2 particles with the Coulomb repulsion 1/r in a periodic 3D cell

2 identical classical particles lie in a periodic cell of volume 2, which is a 1 : 1 : √2 box. They and their images interact by v(r) = 1/r, in a uniform neutralizing background. Enclose e₀, the least value of the energy per particle e.

Bounds, including those on the frustration, are rounded outwards (lower ones down, upper ones up). Gaps come from the printed bounds.

The edges are 1.122, 1.122, 1.587, and the wave exp(2πik·x) with indices (n₁ n₂ n₃) has k² = q/2.52, where q = 2n₁² + 2n₂² + n₃². Take Ewald's split v = s + w with s = erfc(√π r)/r, and let a hat denote the Fourier transform. Then e = b + ½ Σ s(r) + ½ Σ m ŵ(k). The first sum is over a particle's partners and images, averaged over particles, and the second over k ≠ 0, with m = |Σ exp(2πik·x)|²/4. The constant is b = [−ŝ(0) − w(0)]/2 = −1.5. Both sums are nonnegative, and a particle's own images give 0.00886, so e₀ ≥ −1.4912.

A Bravais lattice fits if its reciprocal basis has integer indices with determinant ±2. The best found are:
basis | q | first three r (partners) | ½ Σ s | ½ Σ m ŵ | e, at most
(1 0 1) (0 1 1) (1 0 −1) | 3, 3, 3 | 1.122 (12), 1.587 (6), 1.944 (24) | 0.0263252 | 0.0295338 | −1.4441410
(1 0 0) (0 1 1) (0 1 −1) | 2, 3, 3 | 0.972 (4), 1.122 (4), 1.485 (8) | 0.03990 | 0.04862 | −1.4114
(1 0 0) (0 1 0) (0 0 2) | 2, 2, 4 | 0.794 (2), 1.122 (4), 1.375 (8) | 0.06931 | 0.07071 | −1.3599
(0 0 1) (1 1 0) (1 −1 0) | 1, 4, 4 | 0.794 (4), 1.122 (4), 1.587 (6) | 0.1264 | 0.2360 | −1.137
None of 304 numerical descents beats the first.

Following Delsarte and Yudin, move a function g(x) = Σ g_k cos(2πk·x)/2 from the first sum to the second. Both stay nonnegative if g lies below s summed over images and g_k ≥ −ŵ(k), and the bound rises by [g₀ − g(0)]/2. Linear programs find g, and Taylor bounds on boxes prove the inequality. Gaps are relative to the 0.0559 between b and the upper bound. Unused waves have g_k = 0, so their ½ Σ m ŵ is dropped, which is listed for the best trial on the same scale. The relaxed (dual) optimum can give an unused wave an impossible m ≤ −0.002, and the first with k² < 5.5 is named.
q up to | waves | lower bound | gap | dropped | violated | seconds
1 | 2 | −1.4737 | 53% | 53% | – | 0.07
3 | 14 | −1.44829 | 7.4% | 7.4% | – | 0.08
6 | 36 | −1.4441702 | 0.052% | under 0.1% | – | 0.08 (second of two passes)
9 | 58 | −1.4441422 | 0.0021% | under 0.1% | – | 0.09 (second of two passes)
So −1.4441422 ≤ e₀ ≤ −1.4441410. The smallest gaps also reflect the solver's tolerance, which tightens from row to row.

Some waves of the best certificate, with m averaged over those related by symmetry (uncertified; 0 means zero within the solvers' tolerance):
indices | number | q | k | ŵ | ŵ + g_k | m, relaxed | m, trial
(0 0 1) | 2 | 1 | 0.630 | 0.231 | 0.0042 | 0 | 0
(1 0 0) | 4 | 2 | 0.891 | 0.0331 | 0.00047 | 0 | 0
(1 0 1) | 8 | 3 | 1.091 | 0.00635 | 0 | 1 | 1
(0 0 2) | 2 | 4 | 1.260 | 0.00137 | 0 | 1 | 1
(1 1 0) | 4 | 4 | 1.260 | 0.00137 | 0 | 1 | 1
(1 1 1) | 8 | 5 | 1.409 | 0.000315 | 0.00016 | 0 | 0
(1 0 2) | 8 | 6 | 1.543 | 7.54×10⁻⁵ | 0.00017 | 0 | 0
(1 1 2) | 8 | 8 | 1.782 | 4.67×10⁻⁶ | 0 | 1 | 1
(2 0 0) | 4 | 8 | 1.782 | 4.67×10⁻⁶ | 0 | 1 | 1

The infinite bcc crystal has e = −1.44423075. This cell provably frustrates it, by between 8.85×10⁻⁵ and 8.98×10⁻⁵ per particle.